Quenched free energy of a disordered gas of trimers on a chain

Rods cover three consecutive sites of an infinite chain without overlapping. A step adds a site, with weight u if a rod starts there or v if it is empty. Steps are independently of type A with (u, v) = (4, 2) or B with (u, v) = (2, 3), equally likely. Bound γ = lim ⟨ln Z⟩/N = −βf per step.

Bounds are rounded outwards (lower ones down, upper ones up), and the gaps between them come from the printed numbers.

The state is how many further sites are already covered, 0, 1 or 2. From the old state (row) to the new (column), the transfer matrices are A = [2 0 4; 1 0 0; 0 1 0] and B = [3 0 2; 1 0 0; 0 1 0].

By Jensen, averaging Z itself bounds γ from above: (1/2)A + (1/2)B = [5 0 6; 2 0 0; 0 2 0]/2 has the characteristic polynomial 2λ³ − 5λ² − 6 and top eigenvalue 2.8654, so γ ≤ 1.0528. Multiplying each type's matrix by some c > 0 only adds ⟨ln c⟩ to γ, but can improve this annealed bound (Morita). Annealing shifts the types' frequencies to 0.447 and 0.553, and c = (5, 4) counters that. It gives [22 0 28; 9 0 0; 0 9 0]/2, with eigenvalue 12.7452, and subtracting (1/2) ln 5 + (1/2) ln 4 leaves γ ≤ 1.0473. Such weights on runs of 2, 3 and 4 steps give 1.047232, 1.0472192 and 1.0472174. From below, ln Z is convex in the entries' logarithms, so each entry may be replaced by its geometric mean: [2.4495 0 2.8284; 1 0 0; 0 1 0] has eigenvalue 2.8082, and γ ≥ 1.0325.

End the product of matrices with the column e = (3, 1, 1), which doesn't change γ. A step M after the k steps W multiplies Z by a weighted mean of the ratios of WMe's components to We's, whatever came earlier. So the mean logarithms of the least and greatest ratio bound γ.
k = 0: Ae = (10, 3, 1): 1 to 10/3; Be = (11, 3, 1): 1 to 11/3. So ln 1 ≤ γ ≤ (1/2) ln(10/3) + (1/2) ln(11/3), or 0.000 ≤ γ ≤ 1.252.
k = 1: AAe = (24, 10, 3): 12/5 to 10/3; ABe = (26, 11, 3): 13/5 to 11/3; BAe = (32, 10, 3): 32/11 to 10/3; BBe = (35, 11, 3): 3 to 11/3. So (1/4) ln(12/5) + (1/4) ln(13/5) + (1/4) ln(32/11) + (1/4) ln 3 ≤ γ ≤ (1/2) ln(10/3) + (1/2) ln(11/3), or 0.999 ≤ γ ≤ 1.252.
k = 2: AAAe = (60, 24, 10): 12/5 to 10/3; AABe = (64, 26, 11): 13/5 to 11/3; ABAe = (76, 32, 10): 32/11 to 10/3; ABBe = (82, 35, 11): 41/13 to 11/3; BAAe = (78, 24, 10): 12/5 to 10/3; BABe = (84, 26, 11): 13/5 to 11/3; BBAe = (102, 32, 10): 32/11 to 10/3; BBBe = (111, 35, 11): 111/35 to 11/3. So 1.012 ≤ γ ≤ 1.252.
k = 3: AAAAe = (160, 60, 24): 12/5 to 8/3; AAABe = (172, 64, 26): 13/5 to 43/15; AABAe = (192, 76, 32): 32/11 to 3; AABBe = (208, 82, 35): 41/13 to 13/4; ABAAe = (196, 78, 24): 12/5 to 49/19; ABABe = (212, 84, 26): 13/5 to 53/19; ABBAe = (244, 102, 32): 32/11 to 122/41; ABBBe = (266, 111, 35): 111/35 to 133/41; BAAAe = (200, 60, 24): 12/5 to 100/39; BAABe = (214, 64, 26): 13/5 to 107/39; BABAe = (248, 76, 32): 32/11 to 62/21; BABBe = (268, 82, 35): 41/13 to 67/21; BBAAe = (254, 78, 24): 12/5 to 127/51; BBABe = (274, 84, 26): 13/5 to 137/51; BBBAe = (326, 102, 32): 32/11 to 326/111; BBBBe = (355, 111, 35): 111/35 to 355/111. So 1.012 ≤ γ ≤ 1.056.

Gaps are relative to the plain annealed bound's excess over the last row's midpoint, 0.0056.
k | sequences | γ ≥ | γ ≤ | gap | time
3 | 16 | 1.012 | 1.056 | 786% | <0.01 s
4 | 32 | 1.024 | 1.056 | 571% | <0.01 s
5 | 64 | 1.0457 | 1.0554 | 173% | <0.01 s
6 | 128 | 1.0457 | 1.0494 | 66% | <0.01 s
7 | 256 | 1.0457 | 1.0475 | 32% | <0.01 s
8 | 512 | 1.04704 | 1.04745 | 7.3% | <0.01 s
10 | 2,048 | 1.047176 | 1.047234 | 1.0% | 0.01 s
12 | 8,192 | 1.047215 | 1.047226 | 0.20% | 0.04 s
14 | 32,768 | 1.0472156 | 1.0472174 | 0.032% | 0.2 s
16 | 131,072 | 1.04721705 | 1.04721734 | 0.0052% | 0.7 s

The periodic chain AB = [6 4 4; 3 0 2; 1 0 0] grows at 1.0458 per step, below γ. Long pure stretches, with eigenvalues 2.5943 and 3.1958, give 1.0576, above γ.